The saturation field of a spin-(½, ½, ½, 1) Heisenberg strip with four sites, one pentagon and one pendant spin per cell

Each cell n ∈ ℤ has spins aₙ, bₙ, cₙ and dₙ of lengths ½, ½, ½ and 1 (ħ = 1), and

H = H₀ − h Sᶻ_total, with H₀ = Σₙ [aₙ·bₙ − aₙ·dₙ + bₙ·cₙ + bₙ·aₙ₊₁ − dₙ·bₙ₊₁].

Bracket h_sat, the least h at which the polarized state is a ground state.

Bounds are rounded outwards (lower ones down, upper ones up), but values after ≈ are rounded to the nearest.

The polarized state has ⟨H₀⟩ = 3 × 1/4 − 2 × 1/2 = −0.25 per cell. A magnon (one spin lowered by a step) of momentum k costs an eigenvalue of h + T, where the Hermitian matrix T has

T_aa = 0, T_bb = −0.5, T_cc = −0.5, T_dd = 1, T_ab = 0.5 (1 + e^(−ik)), T_ac = 0, T_ad = −0.5√2, T_bc = 0.5, T_bd = −0.5√2 e^(−ik), T_cd = 0.

With u = cos k, det(h + T) = h⁴ − 0.5uh² − 2.5h² + u²h + 0.25uh − 0.5u² + 0.5. This is h(h³ − 3h + 1.25) at k = 0 and h(h³ − 2h + 0.75) at k = π. Over all k, the largest root in h occurs at k ≈ 0.375π. Below it a magnon lowers the energy, so h_sat ≥ h₁ ≈ 1.533629.

For each spin let ν = s − Sᶻ and β = S⁺/√(2s). Then, summing the quadratic form over sites, H = const + β†(h + T)β + V, with

V = Σₙ [ν(aₙ)ν(bₙ) − ν(aₙ)ν(dₙ) + ν(bₙ)ν(cₙ) + ν(bₙ)ν(aₙ₊₁) − ν(dₙ)ν(bₙ₊₁) + (h + 1) ν(dₙ)(ν(dₙ) − 1)/2].

Magnons attract through ν(aₙ)ν(dₙ) and ν(dₙ)ν(bₙ₊₁), so h₁ might not suffice.

From above, H is the sum of the translates of

K = a₂·b₂ − a₂·d₂ + b₂·c₂ + b₂·a₃ − d₁·b₂ − h[(1/2) (aᶻ₂ + aᶻ₃ + dᶻ₁ + dᶻ₂) + bᶻ₂ + cᶻ₂],

whose polarized state lies below all its states with 1, 2, 3 and 4 magnons beyond h ≈ 1.8534, 1.287, 0.992 and 0.784 respectively (no larger number needs more than the highest of these), so h_sat ≤ 1.854. Adding to K the best terms that cancel between translates gives 1.53363.

So 1.53362 ≤ h_sat ≤ 1.53363, which is within 0.00001 of h₁. The upper bound comes from K with the best terms added, by a separate certificate that is not printed.

With coupling g on aₙ·dₙ + dₙ·bₙ₊₁, the cluster b₁…a₃ confirms each h₁ as h_sat to 0.00001:

g | h₁ | reached at
−0.25 | 2.1294 | k = 0
−0.5 | 1.8983 | k = 0
−1.5 | 1.3789 | k ≈ 0.478π
−2 | 1.2958 | k ≈ 0.514π
−3 | 1.2083 | k ≈ 0.542π